Classical spins with off-diagonal and Dzyaloshinskii–Moriya terms on the fcc lattice, with J₁, Γ₁, D₁ and J₂

The infinite fcc lattice consists of the integer points (x, y, z) with x + y + z even, with metric R² = x² + y² + z². Each site has a classical unit vector S in three dimensions, and each pair of class 1 has the energy J₁ S·S′ − Γ₁ n_αn_β(S_αS′_β + S_βS′_α) + D₁ n·(S×S′) and each pair of class 2 has the energy J₂ S·S′. For the separation (x, y, z) from S to S′, n is the shortest integer vector along it, and α, β are the axes on which n is not zero.

class | R² | example | pairs per site
1 | 2 | (0,0,0) to (1,1,0) | 6
2 | 4 | (0,0,0) to (2,0,0) | 3

Bound the ground-state energy per site, E₀, for (J₁, Γ₁, D₁, J₂) = (1, 1, 6, 3), (3, −4, −3, −1), (3, 2, 5, −2) and (−4, 5, 6, 3).

Decimal bounds, including those on singular values, are rounded outwards (lower ones down, upper ones up). Gaps come from the printed bounds.

The Luttinger–Tisza method relaxes |S| = 1 on every site to ⟨|S|²⟩ = 1 on average. The energy is then a quadratic form in Fourier modes, so E₀ ≥ min λ(k), where λ is the lowest eigenvalue of Λ = ½ Σ M e^(ik·r), summed over the separations r, with M the matrix of a bond S·MS′. Here k·r = ux + vy + wz. The nonzero upper entries are
Λ(x,x) = Λ(y,y) = Λ(z,z) = 2J₁(cos u cos v + cos u cos w + cos v cos w) + J₂(cos 2u + cos 2v + cos 2w)
Λ(x,y) = 2Γ₁ sin u sin v + 2D₁(i cos u sin w + i cos v sin w)
Λ(x,z) = 2Γ₁ sin u sin w − 2D₁(i cos u sin v + i sin v cos w)
Λ(y,z) = 2Γ₁ sin v sin w + 2D₁(i sin u cos v + i sin u cos w)

Symmetric points of the zone, with some exact eigenvalues, are:
k₁ = (0°, 0°, 0°): 6J₁ + 3J₂ (×3)
k₂ = (180°, 0°, 0°): 3J₂ − 2J₁ (×3)
k₃ = (180°, 90°, 0°): J₂ − 2J₁ (×3)
k₄ = (90°, 90°, 90°): −2Γ₁ − 3J₂ (×2), 4Γ₁ − 3J₂

For (1, 1, 6, 3), the largest singular value of M is at most 9.117 in class 1 and 3 in class 2, so term by term E₀ ≥ −6·9.117 − 3·3 ≥ −63.71.
In floating point, λ = 15, 7, 1, −11 at the symmetric points. The least found is −22.6262, at k = (76.1°, 76.1°, 0°). A grid of N steps along each reciprocal period misses at most B(2π/N)²/8, where B sums bounds on Λ's second derivatives in those phases. With B = 114, the grids N = 8, 64, 8192 (refined only where needed, in interval arithmetic) have the least λ = −22.2156, −22.6257, −22.6262, and so prove E₀ ≥ −31.1, −22.77, −22.6263, in 6 s.
Coplanar spins with periods (1,0,1), (0,1,1), (2,2,−2), pointing along [−1,0,−1] at (0,0,0); [1,−1,0] at (2,0,0); [0,1,1] at (0,0,2), have energies per site, coupling by coupling, of (3/2, −3/2, −18, −9/2) and E = −45/2. Coplanar spins at azimuth k·r on the site at r, with k = (−76°, 76°, 0°), all at polar angle 90° (as whenever none is given), turning right-handedly about (1,−1,0) and averaged over a common phase, have energies (1.08474, −0.94147, −20.45006, −2.29769) and E ≤ −22.6044. So −22.6263 ≤ E₀ ≤ −22.6044. Relative to the size of the upper bound, the gaps were 182% (terms) and 0.097% (Luttinger–Tisza).

For (3, −4, −3, −1), the largest singular value of M is 7 in class 1 and 1 in class 2, so term by term E₀ ≥ −6·7 − 3·1 = −45.
Here λ = 15, −9, −7, −13 at the symmetric points. The least found is −13.4396, at k = (130.4°, 66.3°, 66.3°). With B = 96, the grids N = 8, 64, 8192 have the least λ = −13.2736, −13.4376, −13.43959, and so prove E₀ ≥ −20.7, −13.56, −13.4396, in 10 s. The eigenvector there is elliptical, with axis ratio 0.21.
Coplanar spins, optimized in the 5-site cell with periods (1,1,0), (1,−1,0), (1,0,5) (directions not listed), have energies (−3.7082, 0, −7.0534, −2.3090) and E ≤ −13.0706. Coplanar spins with k = (141.6°, 0°, 0°), turning right-handedly about (1,0,0) and averaged over a common phase, have energies (−3.40432, 0, −7.45377, −2.22835) and E ≤ −13.0864. So −13.4396 ≤ E₀ ≤ −13.0864. The gaps were 244% (terms) and 2.7% (Luttinger–Tisza).

For (3, 2, 5, −2), the largest singular value of M is at most 9.125 in class 1 and 2 in class 2, so term by term E₀ ≥ −6·9.125 − 3·2 ≥ −60.75.
Here λ = 12, −12, −8, 2 at the symmetric points. The least found is −20.6888, at k = (130.7°, 0°, 0°). With B = 117, the grids N = 8, 64, 8192 have the least λ = −20.6274, −20.6827, −20.6888, and so prove E₀ ≥ −29.7, −20.83, −20.6889, in 0.8 s.
Coplanar spins, optimized in the 8-site cell with periods (1,1,0), (1,−1,0), (0,0,8) (directions not listed), have energies (−2.4853, 0, −14.1421, −4) and E ≤ −20.6274. Coplanar spins with k = (−130.7°, 0°, 0°), turning right-handedly about (1,0,0) and averaged over a common phase, have energies (−1.825181, 0, −15.162687, −3.700929) and E ≤ −20.6887. So −20.6889 ≤ E₀ ≤ −20.6887. The gaps were 194% (terms) and 0.00097% (Luttinger–Tisza, all from the grid and rounding).

For (−4, 5, 6, 3), the largest singular value of M is at most 11.117 in class 1 and 3 in class 2, so term by term E₀ ≥ −6·11.117 − 3·3 ≥ −75.71.
Here λ = −15, 17, 11, −19 at the symmetric points. The least found is −37.8806, at k = (47.7°, 47.7°, 47.7°). With B = 165, the grids N = 8, 64, 8192 have the least λ = −37.7846, −37.8806, −37.8806, and so prove E₀ ≥ −50.6, −38.08, −37.8807, in 1 s.
Coplanar spins with periods (1,0,1), (0,1,1), (2,3,−3), pointing along [560,1049,1608] at (0,0,0); [−767,626,−141] at (2,0,0); [767,−626,141] at (0,0,2); [−560,−1049,−1608] at (4,0,0), have energies (−12, −5.0000, −20.7846, 0) and E ≤ −37.7846. Coplanar spins with k = (−47.7°, 47.7°, 47.7°), turning right-handedly about (1,−1,−1) and averaged over a common phase, have energies (−10.87070, −5.47054, −20.69237, −0.84697) and E ≤ −37.8805. So −37.8807 ≤ E₀ ≤ −37.8805. The gaps were 99.9% (terms) and 0.00053% (Luttinger–Tisza, all from the grid and rounding).